Is there a complete gap above band 1 of an oblique lattice with plane group p2?

An atom in the infinite continuum has H = −∇² + V with

V = −2 cos y − cos(x − y) − cos(x + y).

The coordinates are the phases bᵢ·r of the cell's reciprocal basis, so ∇² = ∂x² + 0.5∂x∂y + 1.25∂y², with energies in units of ħ²b₁²/2m. Reciprocal vectors G = (h, j) have integer entries, and |G|² = h² + 0.5hj + 1.25j². Bound Δ = min E₂(k) − max E₁(k), over the whole Brillouin zone of the primitive cell. Γ is the point k = 0.

Bounds are rounded outwards (lower ones down, upper ones up), and squared distances are rounded up. Percentages and bounds on Δ come from the printed numbers, unless marked “before rounding” or “by slope”.

Term by term, V ≥ v = −(2×1 + 1×1 + 1×1) = −4.

Symmetry and time reversal leave 1/2 of the zone, a polygon with corners (5/38, −10/19), (−5/38, 10/19), (23/38, −8/19), (15/38, 8/19) and (15/38, −11/19), where |k|² ≤ 35/76. Plane waves up to a cutoff give upper bounds. On the rest H(k) ≥ d(G) = (|G| − |k|max)² − 4. If every d exceeds −0.1, subtracting Σ V|G⟩⟨G|V/(d + 0.1) over them (Schur) gives a lower matrix, whose levels below −0.1 are lower bounds at every k. Where a coarse search puts the edges, the two matrices give:

G² up to | waves | least d | E₁ at (1/2, −1/2) | E₂ at (1/2, 0)
4 | 11 | (√4.25 − 0.679)² − 4 ≈ −2.1 | ≤ −1.35, no lower bound | ≤ −0.22, no lower bound
7 | 23 | (√8.75 − 0.679)² − 4 ≈ 1.2 | [−1.760, −1.669] | [−0.466, −0.403]
17 | 51 | (√18.25 − 0.679)² − 4 ≈ 8.9 | [−1.69372, −1.69286] | [−0.42086, −0.42057]
34.25 | 97 | (√34.75 − 0.679)² − 4 ≈ 23.2 | [−1.69335, −1.69334] | [−0.42074, −0.42073]

With 97 waves, the symmetry points and corners show that Δ ≤ −0.42 + 1.7 = 1.28:

k | levels for V = 0 | E₁ | E₂
Γ | 0, 1 (×2) | [−1.71, −1.70] | [−0.22, −0.21]
(1/2, 0) | 1/4 (×2) | [−1.70, −1.69] | [−0.43, −0.42]
(0, 1/2) | 5/16 (×2) | [−1.71, −1.70] | [−0.22, −0.21]
(1/2, −1/2) | 7/16 (×2) | [−1.70, −1.69] | [−0.40, −0.39]
(5/38, −10/19) | 0.33 (×2) | [−1.71, −1.70] | [−0.26, −0.25]
(23/38, −8/19) | 0.46 (×3) | [−1.70, −1.69] | [−0.39, −0.38]

In between, use that H(k) − |k|² is affine in k. Cut the domain into six cells and freeze the lowest state of each centre. Its energy is at least E₁ and convex in k, so the corners prove E₁ ≤ −1.46:

corners | top Ritz value there
(0, 0), (−5/38, 10/19), (15/38, 8/19) | −1.56, −1.62, −1.57
(5/38, −10/19), (0, 0), (5/19, −1/19) | −1.56, −1.65, −1.65
(5/38, −10/19), (23/38, −8/19), (5/19, −1/19) | −1.59, −1.61, −1.60
(5/38, −10/19), (23/38, −8/19), (15/38, −11/19) | −1.63, −1.61, −1.68
(5/19, −1/19), (0, 0), (15/38, 8/19) | −1.66, −1.62, −1.52
(5/19, −1/19), (23/38, −8/19), (15/38, 8/19) | −1.66, −1.49, −1.46

For E₂, cut the domain afresh, and in each cell add to the lower matrix a large multiple of the projector on the centre's lowest state. That has rank one, so the least eigenvalue μ is still at most E₂. For any point c, μ − |k − c|² is concave in k, so its least value at the corners bounds the whole cell. With rounded entries this gives E₂ ≥ −0.63:

corners | μ there | c | squared distance to c | least difference
(0, 0), (−5/38, 10/19), (15/38, 8/19) | −0.23, −0.30, −0.46 | (0.29, 0.32) | 0.26, 0.19, 0.03 | −0.49
(5/38, −10/19), (0, 0), (5/19, −1/19) | −0.26, −0.24, −0.36 | (0.22, −0.22) | 0.14, 0.09, 0.05 | −0.41
(5/38, −10/19), (23/38, −8/19), (5/19, −1/19) | −0.30, −0.46, −0.36 | (0.47, −0.35) | 0.19, 0.02, 0.13 | −0.49
(5/38, −10/19), (23/38, −8/19), (15/38, −11/19) | −0.32, −0.44, −0.39 | (0.48, −0.45) | 0.15, 0.02, 0.04 | −0.47
(5/19, −1/19), (0, 0), (15/38, 8/19) | −0.35, −0.26, −0.41 | (0.31, 0.24) | 0.12, 0.21, 0.06 | −0.47
(5/19, −1/19), (23/38, −8/19), (15/38, 8/19) | −0.37, −0.43, −0.39 | (0.5, −0.02) | 0.07, 0.20, 0.24 | −0.63

Conversely, E₁ ≥ −1.69335 at (1/2, −1/2) and E₂ ≤ −0.42073 at (1/2, 0), so Δ ≤ 1.27262. The slack is the distance to that, as a share of its size. Now bisect the worst cell repeatedly, each half keeping its parent's bound if that is better. Here the corner values and distances aren't rounded. For comparison, the last column uses only that √(E + 4) has slope at most 1 in k, with at least as many cells.

cells | max E₁ ≤ | min E₂ ≥ | Δ ≥ | slack | time | Δ ≥, by slope
3 + 3 | −1.15 | −0.69 | 0.46 | 64% | 24 ms | −3.71
6 + 6 | −1.46 | −0.62 | 0.84 | 34% | 63 ms | −2.03
24 + 24 | −1.651 | −0.435 | 1.216 | 4.4% | 0.3 s | −0.10
100 + 100 | −1.6877 | −0.4208 | 1.2669 | 0.45% | 1.3 s | 0.65
400 + 100 | −1.69314 | −0.42074 | 1.27240 | 0.017% | 2.6 s | 0.99

So 1.27240 ≤ Δ ≤ 1.27262, and the gap is complete. Before rounding, the cutoff's uncertainty in the two levels behind the upper bound makes up under 1% of this interval. Discarding the cells whose bounds rule them out puts the minimum within 0.031 of (1/2, 0), up to symmetry.

The same proof at other depths gives:

V scaled by | max E₁ | min E₂ | Δ
0.25 | [0.09, 0.10] | [0.20, 0.22] | [0.10, 0.13]
0.5 | [−0.43, −0.42] | [0.09, 0.10] | [0.51, 0.53]
0.75 | [−1.04, −1.03] | [−0.12, −0.11] | [0.91, 0.93]
1 | [−1.69335, −1.69314] | [−0.42074, −0.42073] | [1.27240, 1.27262]